The order of 3 forms of C₆H₄N₂, by two-sided energy bounds

A. 2-Cyanopyridine, C₆H₄N₂, is the planar ring N–C(CN)–CH–CH–CH–CH, numbered 1 to 6 in that order, with C7–N8 on C2. The ring atoms lie on a circle in the yz plane, with z pointing from its centre to N1 and numbers increasing from +z towards +y, and outside bonds are radial. It has N1–C2 = 1.33, C2–C3 = 1.41, C3–C4 = 1.40, C4–C5 = 1.40, C5–C6 = 1.40, C6–N1 = 1.33, C2–C7 = 1.44, C7–N8 = 1.16 and C–H = 1.09 Å. Its state is the lowest ¹A′ in Cs, from π₁² π₂² π₃² π₄².
B. 3-Cyanopyridine, C₆H₄N₂, is the planar ring N–CH–C(CN)–CH–CH–CH, numbered 1 to 6 in that order, with C7–N8 on C3. The ring atoms lie on a circle in the yz plane, with z pointing from its centre to N1 and numbers increasing from +z towards +y, and outside bonds are radial. It has N1–C2 = 1.33, C2–C3 = 1.41, C3–C4 = 1.41, C4–C5 = 1.39, C5–C6 = 1.40, C6–N1 = 1.33, C3–C7 = 1.44, C7–N8 = 1.16 and C–H = 1.09 Å. Its state is the lowest ¹A′ in Cs, from π₁² π₂² π₃² π₄².
C. 4-Cyanopyridine, C₆H₄N₂, is the planar ring N–CH–CH–C(CN)–CH–CH, numbered 1 to 6 in that order, with C7–N8 on C4. The ring atoms lie on a circle in the yz plane, with z pointing from its centre to N1 and numbers increasing from +z towards +y, and outside bonds are radial. Its bonds, and their symmetric copies, are N1–C2 = 1.33, C2–C3 = 1.40, C3–C4 = 1.41, C4–C7 = 1.44, C7–N8 = 1.16 and C–H = 1.09 Å. Its state is the lowest ¹A₁ in C₂v, from π₁² π₂² π₃² π₄².

At each geometry Ĥ is the Coulomb Hamiltonian of 8 π electrons (46 more are frozen) in 8 orbitals: the highest occupied π orbitals of restricted Hartree–Fock in cc-pVDZ, and the virtual combinations that complete the STO-3G π space by largest overlap. Its rounded integrals define a finite-basis problem, not the continuum one. Bound the energy differences, in mEh, from k Lanczos steps on each Hartree–Fock (HF) determinant. Bounds are rounded outwards. Widths are taken from the printed bounds; other table entries, intermediate steps and diagnostics use unrounded values.

As exceptions, Ritz differences, bounds on differences and percentages based on them come from bounds that are already rounded. The percentage after “at least” is rounded down.

Count each spectrum from its own HF energy (−338.447 Eh for A), so that the first Lanczos element is a₁ = 0. Later diagonal elements are a_k, and off-diagonal ones b_k. β is the second level rounded down, proved by an untimed Cholesky factorization of the whole matrix with its lowest state lifted. Percentages are the largest uncertified weights of excitations.
form | HF energy | states | second level | β | largest part of b₁² | b₁ | a₂ | b₂
A | 0 | 1764 | 25% π₄ → π₆ | 136 | 8.3% π₃ π₄ → π₅ π₆ | 282.59 | 879.56 | 440.43
B | −3.41635 | 1764 | 29% π₄ → π₆ | 138 | 7.8% π₃ π₄ → π₅ π₆ | 280.26 | 887.52 | 440.26
C | −0.47917 | 924 | 16% π₃² → π₅² | 256 | 8.6% π₃ π₄ → π₅ π₆ | 282.50 | 878.05 | 441.41

The lowest Ritz value U is an upper bound, and Temple's U − σ²/(β − U) a lower one. Lehmann's, the best from the same moments, is the lowest level after adding the diagonal element that makes β an eigenvalue. Take k = 2. For B, U = 887.52/2 − √(887.52²/4 + 280.26²) ≈ −81.09, with the residual σ = 440.26×81.09/√(280.26² + 81.09²) = 122.37, so Temple gives −81.09 − 122.37²/219.09 ≈ −149.5. Lehmann's extra element is 138 + 440.26²/(887.52 − 138 + 280.26²/138) = 285.0, which gives −138.4. For C, U = 878.05/2 − √(878.05²/4 + 282.50²) ≈ −83.04, with the residual σ = 441.41×83.04/√(282.50² + 83.04²) = 124.48, so Temple gives −83.04 − 124.48²/339.04 ≈ −128.8. Lehmann's extra element is 256 + 441.41²/(878.05 − 256 + 282.50²/256) = 464.7, which gives −120.1.

To enclose the difference between C and B (uncertified, 0.7743), start from that of the HF energies, add a bound on the first one's correlation energy, and subtract the opposite bound on the second's. The correlation energies shown use Lehmann's bound:
k | ms | correlation, B | correlation, C | Ritz difference (no bound) | Temple | Lehmann | width/difference
1 | 3 | [−569.2, 0] | [−311.8, 0] | 2.9 | [−308.9, 572.2] | [−308.9, 572.2] | 1100
2 | 5 | [−138.4, −81.0] | [−120.1, −83.0] | 0.9 | [−44.9, 69.5] | [−36.2, 58.4] | 120
3 | 7 | [−105.3, −92.3] | [−102.8, −94.7] | 0.54 | [−11.5, 18.9] | [−7.6, 13.6] | 27
4 | 8 | [−99.0, −95.3] | [−99.8, −97.6] | 0.64 | [−3.1, 6.6] | [−1.6, 4.4] | 7.7
6 | 11 | [−96.55, −96.29] | [−98.62, −98.49] | 0.74 | [0.56, 1.11] | [0.60, 1.00] | 0.52
8 | 14 | [−96.395, −96.366] | [−98.545, −98.537] | 0.77 | [0.753, 0.824] | [0.758, 0.796] | 0.049
10 | 17 | [−96.382, −96.377] | [−98.542, −98.540] | 0.77 | [0.771, 0.783] | [0.772, 0.780] | 0.010

Against the uncertified −96.38 and −98.54, the printed upper bounds at k = 4 are off by 1.08 and 0.94, which cancel to 0.14 in their difference. In the enclosure they add, along with Lehmann's 2.62 and 1.26, to 5.9 before its own rounding. The first row to prove that C lies above B is k = 6. Correlation within this space lowers the difference by at least 73%.

form | largest weights (uncertified) | correlation, k = 10 | above B | kJ/mol | CCSD(T), kJ/mol
A | 88% RHF and 1.2% π₃ π₄ → π₅ π₆ | [−98.107, −98.104] | [1.686, 1.695] | [4.42, 4.46] | 6.2
B | 88% RHF and 1.3% π₃ π₄ → π₅ π₆ | [−96.382, −96.377] | 0 | 0 | 0
C | 87% RHF and 1.9% π₃ π₄ → π₅ π₆ | [−98.542, −98.540] | [0.772, 0.780] | [2.02, 2.05] | 3.5

The last column, uncertified, correlates the valence electrons in all of cc-pVDZ. It puts C 72% above the middle of its interval, an effect of the small space that the bounds do not cover.